Building Bazley's bound for ¹Σg⁺, ³Σu⁺ and ¹Σu⁺ in O₂¹⁴⁺ at R = 0.15 bohr

Two electrons move in the continuum around fixed nuclei: O(1) and O(2) are a distance R apart, where R = 0.15. In atomic units Ĥ = h₁ + h₂ + 1/r₁₂, with h = −∇²/2 − 8/r_O(1) − 8/r_O(2). Energies omit the nuclear repulsion, 64/0.15 ≈ 426.667. The point group is D∞h, of whose rotations about the z axis only multiples of 45° are used to sort the states. In each of the sectors ¹Σg⁺ (totally symmetric), ³Σu⁺ (transforming like z) and ¹Σu⁺, the levels are E₀ ≤ E₁ ≤ …, with each multiplet counted once. Which configurations carry the lower bound on E₀?

Bounds are rounded outwards (lower ones down, upper ones up). Gaps and percentages come from the printed numbers.

The states of h below −6.6 are counted by the eigenvalues above 1 of its Birman–Schwinger kernel. Expanding that in 1300 Sturmians, with a bound on the rest, shows that eigenvalue number 31 is at most 0.91, so there are only 30: 6×σg + 4×σu + 4×πu + 2×πg + 2×δg + δu + φu. Gaussian orbitals |i⟩ approximate those, and 2×σu + 2×πu + δg + πg + 2×σg more, marked °, allow for correlation. Bounds on their residuals prove h ≥ Σ eᵢ|i⟩⟨i| − 6.6(1 − P), where P projects on all 42. These are the main ones used below, with their radius about the centre of charge and their e:

orbital | √⟨r²⟩ | e
1σg | 0.155 | −87.190
1σu | 0.291 | −37.672
1πu | 0.370 | −29.786
2σg | 0.494 | −26.131
2σu | 0.76 | −15.640
3σg | 0.69 | −14.502
4σg | 1.0 | −12.396
3σu | 1.4 | −8.564
6σg | 1.8 | −7.211
5σu° | 0.87 | −2.879
3πg° | 0.53 | 1.790
7σg° | 0.49 | 2.610
8σg° | 0.60 | 4.124
6σu° | 0.24 | 52.448

Without repulsion a configuration has its bare energy, the sum of its e. A state with an electron outside P is only known to lie above −87.190 − 6.6 = −93.790, a ceiling on every bound from these orbitals. Bazley's projection restores part of the repulsion: by Cauchy–Schwarz, 1/r₁₂ is at least the operator that is (Q r₁₂ Q)⁻¹ on a set Q of configurations and 0 elsewhere, so that replacement lowers every level. A bound is set either by an eigenvalue of the matrix inside Q or by something left outside. Q starts from the lowest configuration. Each later step adds the lowest one outside if that holds the bound down, and otherwise the one that gains most at that step. The first few give a certificate: with their bare energies D on a diagonal and a rounded matrix M ≥ Q r₁₂ Q, completing squares in D + M⁻¹ − x leaves as many negative ones as there are eigenvalues below x. That is done with the exact M⁻¹ and shown rounded, without terms under 0.0005, and rounding M and x can leave it a little below the table's row for the same configurations. The conclusions use each table's last row, and not these short certificates.

¹Σg⁺ has 8·9/2 (σg⊗σg) + 6·7/2 (σu⊗σu) + 6·7/2 (πu⊗πu) + 3·4/2 (πg⊗πg) + 3·4/2 (δg⊗δg) + 1·2/2 (δu⊗δu) + 1·2/2 (φu⊗φu) = 92 configurations. From above, 128 correlated Gaussians give −167.8338, which leaves 6.5462 to recover from bare (1σg)².

added to Q | its bare energy | bound set by | E₀ ≥ | recovered
(1σg)² | −87.190 − 87.190 = −174.380 | Q's matrix | −169.355 | 76.8%
1σg 2σg | −87.190 − 26.131 = −113.321 | Q's matrix | −169.200 | 79.1%
1σg 8σg° | −87.190 + 4.124 = −83.066 | Q's matrix | −169.053 | 81.4%
1σg 4σg | −87.190 − 12.396 = −99.586 | Q's matrix | −168.959 | 82.8%
1σg 6σg | −87.190 − 7.211 = −94.401 | Q's matrix | −168.842 | 84.6%
(1σu)² | −37.672 − 37.672 = −75.344 | Q's matrix | −168.802 | 85.2%
1σu 6σu° | −37.672 + 52.448 = 14.776 | Q's matrix | −168.768 | 85.7%
all 92 |  | Q's matrix | −168.290 | 93.0%

For the first three, with x = −169.085:

rows of M | rows of M⁻¹, to four decimals | diagonal of D + M⁻¹ − x
0.200  −0.054  −0.039 | 5.3082  0.6973  0.6149 | 0.0132
−0.054  0.479  −0.077 | 0.6973  2.2420  0.4713 | 58.0060
−0.039  −0.077  0.424 | 0.6149  0.4713  2.5006 | 88.5196

The quadratic form is about 88.520(v₃ + 0.007v₁ + 0.005v₂)² + 58.004(v₂ + 0.012v₁)² + 0.0006v₁². Outside Q nothing is below 1σg 3σg at −101.692, so E₀ ≥ −169.085, against the table's −169.053.

³Σu⁺ has 8·6 (σg⊗σu) + 6·3 (πu⊗πg) + 3·1 (δg⊗δu) = 69 configurations. From above, 128 correlated Gaussians give −121.3190, which leaves 3.5430 to recover from bare 1σg 1σu.

added to Q | its bare energy | bound set by | E₀ ≥ | recovered
1σg 1σu | −87.190 − 37.672 = −124.862 | Q's matrix | −121.841 | 85.3%
1σg 2σu | −87.190 − 15.640 = −102.830 | Q's matrix | −121.769 | 87.3%
1σu 2σg | −37.672 − 26.131 = −63.803 | Q's matrix | −121.721 | 88.7%
1σg 5σu° | −87.190 − 2.879 = −90.069 | Q's matrix | −121.687 | 89.6%
1σg 3σu | −87.190 − 8.564 = −95.754 | Q's matrix | −121.637 | 91.0%
1σg 6σu° | −87.190 + 52.448 = −34.742 | Q's matrix | −121.597 | 92.2%
1σu 8σg° | −37.672 + 4.124 = −33.548 | Q's matrix | −121.577 | 92.7%
all 69 |  | Q's matrix | −121.380 | 98.3%

For the first three, with x = −121.73:

rows of M | rows of M⁻¹, to four decimals | diagonal of D + M⁻¹ − x
0.332  −0.078  −0.057 | 3.1394  0.3240  0.2985 | 0.0074
−0.078  0.729  0.029 | 0.3240  1.4080  −0.0394 | 20.3080
−0.057  0.029  0.568 | 0.2985  −0.0394  1.7925 | 59.7195

The quadratic form is about 59.720(v₃ + 0.005v₁ − 0.001v₂)² + 20.308(v₂ + 0.016v₁)² + 0.0008v₁². Outside Q nothing is below 1σg 3σu at −95.754, so E₀ ≥ −121.73, against the table's −121.721.

¹Σu⁺ has 8·6 (σg⊗σu) + 6·3 (πu⊗πg) + 3·1 (δg⊗δu) = 69 configurations. From above, 256 correlated Gaussians give −119.8468, which leaves 5.0152 to recover from bare 1σg 1σu.

added to Q | its bare energy | bound set by | E₀ ≥ | recovered
1σg 1σu | −87.190 − 37.672 = −124.862 | Q's matrix | −121.130 | 74.4%
1σg 2σu | −87.190 − 15.640 = −102.830 | Q's matrix | −120.960 | 77.8%
1σg 5σu° | −87.190 − 2.879 = −90.069 | Q's matrix | −120.850 | 80.0%
1σg 3σu | −87.190 − 8.564 = −95.754 | Q's matrix | −120.695 | 83.1%
1σg 6σu° | −87.190 + 52.448 = −34.742 | Q's matrix | −120.483 | 87.3%
1σu 7σg° | −37.672 + 2.610 = −35.062 | Q's matrix | −120.442 | 88.1%
1πu 3πg° | −29.786 + 1.790 = −27.996 | Q's matrix | −120.411 | 88.8%
all 69 |  | Q's matrix | −120.178 | 93.4%

For the first three, with x = −120.87:

rows of M | rows of M⁻¹, to four decimals | diagonal of D + M⁻¹ − x
0.269  −0.095  −0.055 | 4.0167  0.6028  0.4221 | 0.0247
−0.095  0.724  −0.130 | 0.6028  1.5187  0.3252 | 19.5587
−0.055  −0.130  0.709 | 0.4221  0.3252  1.5028 | 32.3038

The quadratic form is about 32.304(v₃ + 0.013v₁ + 0.010v₂)² + 19.555(v₂ + 0.031v₁)² + 0.0008v₁². Outside Q nothing is below 1σg 3σu at −95.754, so E₀ ≥ −120.87, against the table's −120.850.

Taking out of the full Q every configuration with an orbital of one symmetry lowers the bounds by:

orbitals | ¹Σg⁺ | ³Σu⁺ | ¹Σu⁺
σg | 6.090 (to bare (1σg)²) | 3.482 (to bare 1σg 1σu) | 4.684 (to bare 1σg 1σu)
σu | 0.257 | 3.482 (to bare 1σg 1σu) | 4.684 (to bare 1σg 1σu)
πu | 0.235 | 0.046 | 0.118
πg | 0.010 | 0.046 | 0.118
δg | 0.005 | under 0.001 | under 0.001
δu | under 0.001 | under 0.001 | under 0.001
φu | under 0.001 | unused | unused

The full bounds took 15 s. In the vector that attains each (uncertified), the slack comes from the projected repulsion and from replacing h by e. Those two parts reach from the unrounded bound up to that vector's own true energy, and so need not add up to the gap to the Gaussians' upper bound. That gap is also given relative to the ionization energy (the ion's ground energy, from a separate trial function, less this level's upper bound: −87.188 + 167.833 = 80.645 for ¹Σg⁺, −87.188 + 121.319 = 34.131 for ³Σu⁺, −87.188 + 119.846 = 32.658 for ¹Σu⁺).

sector | leading weights | true − projected repulsion | ⟨h₁ + h₂⟩ − bare | gap
¹Σg⁺ | (1σg)² 0.999, 1σg 2σg 0.00036, 1σg 8σg° 0.00016 | 6.4812 − 6.0256 = 0.4556 | 0.0134 | 0.4562 (0.57%)
³Σu⁺ | 1σg 1σu 0.998, 1σg 2σu 0.00075, 1σg 5σu° 0.00016 | 3.4999 − 3.4431 = 0.0568 | 0.0077 | 0.0610 (0.18%)
¹Σu⁺ | 1σg 1σu 0.995, 1σg 2σu 0.0028, 1σg 5σu° 0.00073 | 4.8935 − 4.5556 = 0.3379 | 0.0113 | 0.3312 (1.0%)